Local energies of the spin-(½, 1) Ising–Heisenberg comb

Each cell n ∈ ℤ has spins aₙ and bₙ of lengths ½ and 1 (ħ = 1), and

H = Σₙ [aᶻₙaᶻₙ₊₁ + 0.75 aₙ·bₙ].

Bound the ground-state energy per cell, e, by Barta's inequality with Jastrow functions.

Bounds are rounded outwards (lower ones down, upper ones and ⟨H⟩ up), but a fraction's decimal after ≈ is rounded to the nearest. Gaps come from the printed bounds.

Turning every aₙ by π about z leaves no positive off-diagonal element. The ground state is then nonnegative, so for any ψ > 0, e is an average of the local energy Hψ/ψ per cell over configurations, and at least its minimum. For spins of length s and z component m, put ψ = φ Π √binomial(2s, s + m). A step from m to m ± 1 then contributes s ∓ m in place of a square root. A pattern lists the sites in the order a₁, b₁, a₂, … and repeats. In patterns, +, 0 and − are m = 1, 0 and −1.

For φ = 1 the local energy is 0.625 on ↑+, −0.125 on ↑0, −0.875 on ↑−, 0.25 on ↑+↑0, −1 on ↑0↓+ and −1.375 on ↑−↓+, and a search of all patterns finds nothing lower than −1.375.

For φ = Πₙ u^((bᶻₙ)²), lowering aᶻₙ and raising bᶻₙ multiplies φ by u^(2bᶻₙ + 1) (with the values before the move).

pattern | local energy | at u = 2
↑+ | 0.625 | 0.6250
↑0 | 0.25 − 0.375u | −0.5000
↑− | −0.125 − 0.75u⁻¹ | −0.5000
↑+↑0 | 0.4375 − 0.1875u | 0.0625
↑0↓+ | −0.4375 − 0.375u⁻¹ − 0.1875u | −1.0000
↑0↓0 | −0.25 − 0.375u | −1.0000
↑−↓+ | −0.625 − 0.75u⁻¹ | −1.0000

Each piece of the local energy depends on at most three consecutive spins, so a configuration is a path through overlapping words, and the lowest is a cycle. The table shows a few, including the lowest from a search of them all, the pattern ↑0↓+, so e ≥ −1.

For φ = Πₙ u^(2 aᶻₙbᶻₙ) v^((bᶻₙ)²) w^(2 bᶻₙaᶻₙ₊₁), lowering aᶻₙ and raising bᶻₙ multiplies φ by u^(−2bᶻₙ − 1) v^(2bᶻₙ + 1) w^(−2bᶻₙ₋₁ + 2aᶻₙ₊₁).

pattern | local energy | at u = 5/7, v = 4/3, w = 6/5
↑+ | 0.625 | 0.6250
↑0 | 0.25 − 0.375u⁻¹vw | −0.5900
↑− | −0.125 − 0.75uv⁻¹w³ | −0.8193
↑+↑0 | 0.4375 − 0.1875u⁻¹vw⁻¹ | 0.1458
↑0↓0 | −0.25 − 0.375u⁻¹vw⁻¹ | −0.8333
↑−↓+ | −0.625 − 0.75uv⁻¹w⁻³ | −0.8575
↑0↓+↓0↑− | −0.1875 − 0.1875u⁻¹vw − 0.375uv⁻¹w | −0.8486

With words of four spins, the search finds no cycle below the pattern ↑−↓+, so e ≥ −2305/2688 ≈ −0.8575.

A matrix-product state of bond dimension 16 gives e ≤ −0.82683. Each row below optimizes one factor for every product of z components of its type and of even degree. Distances count places in the order above. The factors printed above were simplified, so a row of the same type can do better. A gap is the distance to −0.82683 as a fraction of |e| ≈ 0.82683.

products | factors | e ≥ | gap | some lowest patterns | ⟨H⟩ in ψ | time
one site | 1 | −1 | 21% | ↑0↓0, ↑−↓+ | −0.29999 | 0.01 s
pairs, distance ≤ 1 | 3 | −0.853 | 3.2% | ↑0↓0, ↑−↓+, ↑0↓+↓0↑− | −0.589 | 0.02 s
pairs, distance ≤ 2 | 5 | −0.838 | 1.4% | ↓+, ↑0↓0, ↑−↓+ | −0.606 | 0.02 s
pairs, distance ≤ 3 | 7 | −0.8315 | 0.56% | ↑0↓0, ↑−↓+, ↑0↓0↓+↑− | −0.595 | 0.06 s
pairs, distance ≤ 4 | 9 | −0.8315 | 0.56% | ↑0↓0, ↑−↓+, ↑0↑−↓+↓0 | −0.596 | 0.1 s
degree ≤ 4, distance ≤ 2 | 9 | −0.838 | 1.4% | ↓+, ↑0↑−, ↑0↓0 | −0.591 | 0.04 s
degree ≤ 4, distance ≤ 3 | 19 | −0.8283 | 0.18% | ↓+, ↑0↓0, ↑−↓+ | −0.608 | 0.1 s

So local energies and that state give −0.8283 ≤ e ≤ −0.82683. The lower bound comes from the optimized factors of the row “degree ≤ 4, distance ≤ 3”, by a separate certificate that is not printed. For comparison, locally translation-invariant density matrices on seven spins give e ≥ −0.82706 (1 s), a gap of 0.00023, which is 6.4 times narrower than the 0.00147 of local energies. Altogether, with those density matrices, −0.82706 ≤ e ≤ −0.82683.